Both sides of a second-order energy for a well between two plateaus

(a) A particle on the line has H = −d²/dx² + V with V = 6 tanh²x (ħ²/2m = 1). E₀ is its lowest energy. Put t = tanh x ∈ (−1, 1), so that t′ = 1 − t² and V = 6t², which tends to 6 on the left and 6 on the right. Adding εO to V, with O = t² and small ε > 0, changes E₀ by ε⟨O⟩ − ε²χ to second order. Enclose χ.
(b) A particle on the line has H = −d²/dx² + V with V = 20 tanh²x (ħ²/2m = 1). Put t = tanh x ∈ (−1, 1), so that t′ = 1 − t² and V = 20t², which tends to 20 on the left and 20 on the right. The rest is as in (a).

Bounds are rounded outwards (lower ones down, upper ones up). Percentages come from the rounded numbers as printed.

(a) This is the Rosen–Morse problem, with the state φ = sech²x and a gap Δ = 3 above it. Averaging over the normalized φ², (n + 4)⟨tⁿ⁺¹⟩ = n⟨tⁿ⁻¹⟩, so ⟨t²⟩ = 1/5 and ⟨t⁴⟩ = 3/35. Then Q = O − ⟨O⟩ = t² − 1/5 has the variance ⟨t⁴ − 2t²/5 + 1/25⟩ = 3/35 − 2/25 + 1/25 = 8/175, and χ = (Qφ, (H − E₀)⁻¹Qφ) ≤ ⟨Q²⟩/Δ = 8/525 < 0.01524.

For any g let J = 2⟨gQ⟩ − ⟨g′²⟩, with g′ = dg/dx, and Rφ = Qφ − (H − E₀)gφ. Then ⟨R⟩ = 0 and χ − J = (Rφ, (H − E₀)⁻¹Rφ), so J ≤ χ ≤ J + ⟨R²⟩/Δ.

Take g = t²/8, so that R = 7t⁴/4 − t² + 1/20. With ⟨t⁶⟩ = 1/21 and ⟨t⁸⟩ = 1/33 as well,
  ⟨gQ⟩ = ⟨t⁴/8 − t²/40⟩ = 3/280 − 1/200 = 1/175
  ⟨g′²⟩ = ⟨t⁶/16 − t⁴/8 + t²/16⟩ = 1/336 − 3/280 + 1/80 = 1/210
  ⟨R²⟩ = ⟨49t⁸/16 − 7t⁶/2 + 47t⁴/40 − t²/10 + 1/400⟩ = 49/528 − 1/6 + 141/1400 − 1/50 + 1/400 = 18/1925
so χ ≥ 2/175 − 1/210 = 1/150 > 0.00666 and χ ≤ 1/150 + 6/1925 = 113/11550 < 0.00979.

Take g = t⁴/10 + t²/10, so that R = 18t⁶/5 − 17t⁴/5 + 3t²/5. With ⟨t¹⁰⟩ = 3/143 and ⟨t¹²⟩ = 1/65 as well,
  ⟨gQ⟩ = ⟨t⁶/10 + 2t⁴/25 − t²/50⟩ = 1/210 + 6/875 − 1/250 = 4/525
  ⟨g′²⟩ = ⟨4t¹⁰/25 − 4t⁸/25 − 3t⁶/25 + 2t⁴/25 + t²/25⟩ = 12/3575 − 4/825 − 1/175 + 6/875 + 1/125 = 2872/375375
  ⟨R²⟩ = ⟨324t¹²/25 − 612t¹⁰/25 + 397t⁸/25 − 102t⁶/25 + 9t⁴/25⟩ = 324/1625 − 1836/3575 + 397/825 − 34/175 + 27/875 = 104/28875
so χ ≥ 8/525 − 2872/375375 = 2848/375375 > 0.00758 and χ ≤ 2848/375375 + 104/86625 < 0.00879.

So 0.00758 ≤ χ ≤ 0.00879, a gap of 15% of χ itself. Numerically (uncertified) χ ≈ 0.008000. On the same scale the lower bounds 0.00666 and 0.00758 miss it by 17% and 5.3%, and the upper bounds 0.01524, 0.00979 and 0.00879 by 91%, 22% and 9.9%.

(b) This is the Rosen–Morse problem, with the state φ = sech⁴x and a gap Δ = 7 above it. Averaging over the normalized φ², (n + 8)⟨tⁿ⁺¹⟩ = n⟨tⁿ⁻¹⟩, so ⟨t²⟩ = 1/9 and ⟨t⁴⟩ = 1/33. Then Q = O − ⟨O⟩ = t² − 1/9 has the variance ⟨t⁴ − 2t²/9 + 1/81⟩ = 1/33 − 2/81 + 1/81 = 16/891, and χ = (Qφ, (H − E₀)⁻¹Qφ) ≤ ⟨Q²⟩/Δ = 16/6237 < 0.00257.

Take g = t²/12, so that R = 11t⁴/6 − t² + 1/18. With ⟨t⁶⟩ = 5/429 and ⟨t⁸⟩ = 7/1287 as well,
  ⟨gQ⟩ = ⟨t⁴/12 − t²/108⟩ = 1/396 − 1/972 = 4/2673
  ⟨g′²⟩ = ⟨t⁶/36 − t⁴/18 + t²/36⟩ = 5/15444 − 1/594 + 1/324 = 20/11583
  ⟨R²⟩ = ⟨121t⁸/36 − 11t⁶/3 + 65t⁴/54 − t²/9 + 1/324⟩ = 77/4212 − 5/117 + 65/1782 − 1/81 + 1/324 = 32/11583
so χ ≥ 8/2673 − 20/11583 = 4/3159 > 0.00126 and χ ≤ 4/3159 + 32/81081 = 404/243243 < 0.00167.

So 0.00126 ≤ χ ≤ 0.00167, a gap of 30% of χ itself. Numerically (uncertified) χ ≈ 0.001372. On the same scale the lower bound misses it by 8.2%, and the upper bounds 0.00257 and 0.00167 by 87% and 22%.